Positive kernels for the spin-1 chain with Heisenberg couplings 1/r⁴

Each site n ∈ ℤ has a spin Sₙ of length 1 (ħ = 1), and

H = Σₙ Σᵣ J(r) Sₙ·Sₙ₊ᵣ,

with J(r) = 1/r⁴ for every r ≥ 1. Bound the ground-state energy per site, e, with no cut-off on the range.

Bounds are rounded outwards (lower ones down, upper ones up), and each term of a lower bound, such as the self-energy, is rounded down. Gaps and percentages come from the printed numbers.

For a block of ℓ adjacent spins with total spin T, let Q(ℓ) = T² ≥ 0. Summed over positions, it holds each pair at distance r < ℓ with weight 2(ℓ − r), and each Sₙ² with weight ℓ. Since J = 1, 1/16, 1/81, 1/256, 1/625, 1/1296, … is convex, the numbers a(ℓ) = [J(ℓ − 1) − 2J(ℓ) + J(ℓ + 1)]/2 are positive: a(4) ≈ 0.00307, a(5) ≈ 0.000739, a(6) ≈ 0.000237, a(7) ≈ 0.0000914, …. Per site, the sum of a(ℓ)Q(ℓ) over ℓ ≥ 4 is ½G(0) Sₙ² + Σᵣ G(r) Sₙ·Sₙ₊ᵣ, where G equals J for r ≥ 3 and continues inwards along a straight line, G(2) = 431/20736, G(1) = 101/3456 and G(0) = 781/20736. G is called a positive kernel because this operator is nonnegative.

Taking that operator out of H leaves J − G = 3355/3456 at r = 1 and 865/20736 at r = 2, and the self-energy −(781/41472) Sₙ² = −781/20736. Apart from that constant, this is the sum of the translates of

K = (3355/6912) (S₁·S₂ + S₂·S₃) + (865/20736) S₁·S₃,

and so at least K's lowest level per site. The sectors of K begin at −20995/20736 ≈ −1.012 for total spin 0 (1 multiplet), −14665/10368 ≈ −1.41445 for 1 (3), −575/1296 ≈ −0.444 for 2 (2) and 20995/20736 ≈ 1.012 for 3 (1). So e ≥ −1.4145 − 0.0377 = −1.4522.

A matrix-product state of bond dimension 24, with blocks of over 49 spins bounded piecewise by Cauchy–Schwarz, gives e ≤ −1.360. It has ⟨Q(4)⟩ = 1.44, ⟨Q(5)⟩ = 1.77, ⟨Q(6)⟩ = 1.53, ⟨Q(7)⟩ = 1.72 and ⟨Q(12)⟩ = 1.62. Its Σ a(ℓ)⟨Q(ℓ)⟩ over 4 ≤ ℓ ≤ 49 is 0.0064, which is 7% of the gap from −1.360 down to −1.4522.

Using only blocks with ℓ ≥ 6 gives G(0), …, G(4) ≈ 0.00574, 0.00491, 0.00409, 0.00326, 0.00243, so J − G ≈ 0.9951, 0.0584, 0.0091, 0.0015. Sharing each remaining term unevenly among its copies on five spins gives

K = 0.15 S₁·S₂ + 0.34755 S₂·S₃ + 0.34755 S₃·S₄ + 0.15 S₄·S₅ + 0.0584 S₂·S₄ + 0.00455 S₁·S₄ + 0.00455 S₂·S₅ + 0.0015 S₁·S₅.

The lowest sectors of K begin at −1.309 for total spin 0, −1.3859 for 1, −1.142 for 2 and −0.796 for 3. So e ≥ −1.3859 − 0.0058 (self-energy) − 0.0002 (rounding of the couplings) = −1.3919.

Below, couplings that fit in a cluster are bounded by minimizing over density matrices with equal left and right marginals. The longer ones are each set to their least value, −2 J(r), or absorbed in a kernel that equals J at those distances. It is the straight line, or an optimized one that may hold any squares of weighted sums of 25 adjacent spins. A gap is the distance to −1.360 as a fraction of |e| ≈ 1.360.

spins | ΣJ beyond the cluster | bond by bond | gap | straight line | gap | optimized | gap | its time
3 | 0.020 | −1.478 | 8.7% | −1.4522 | 6.8% | −1.451 | 6.7% | 0.05 s
4 | 0.0075 | −1.471 | 8.2% | −1.4522 | 6.8% | −1.451 | 6.7% | 0.07 s
5 | 0.0036 | −1.397 | 2.7% | −1.3913 | 2.3% | −1.391 | 2.3% | 0.09 s
6 | 0.0020 | −1.396 | 2.6% | −1.3913 | 2.3% | −1.391 | 2.3% | 0.2 s
7 | 0.0012 | −1.376 | 1.2% | −1.374 | 1.0% | −1.374 | 1.0% | 3 s

Altogether −1.374 ≤ e ≤ −1.360. The lower bound comes from the table's optimized entry for seven spins, by a separate certificate that is not printed. On seven spins the optimized kernel leaves a gap of 0.014, 1.1 times smaller than the 0.016 from bounding far bonds one by one. The kernels there, and the uncertified means of Sₙ·Sₙ₊ᵣ, are:

r | J | straight-line G | optimized G | mean with the optimized G | in the trial state
0 | – | 0.00162 | 0.00175 | – | –
1 | 1.0 | 0.00145 | 0.00167 | −1.417 | −1.401
2 | 0.063 | 0.00128 | 0.00150 | 0.795 | 0.728
3 | 0.012 | 0.00111 | 0.00130 | −0.682 | −0.535
4 | 0.0039 | 0.00093 | 0.00108 | 0.608 | 0.375
5 | 0.0016 | 0.00076 | 0.00085 | −0.682 | −0.287
6 | 0.00077 | 0.00059 | 0.00063 | 0.795 | 0.215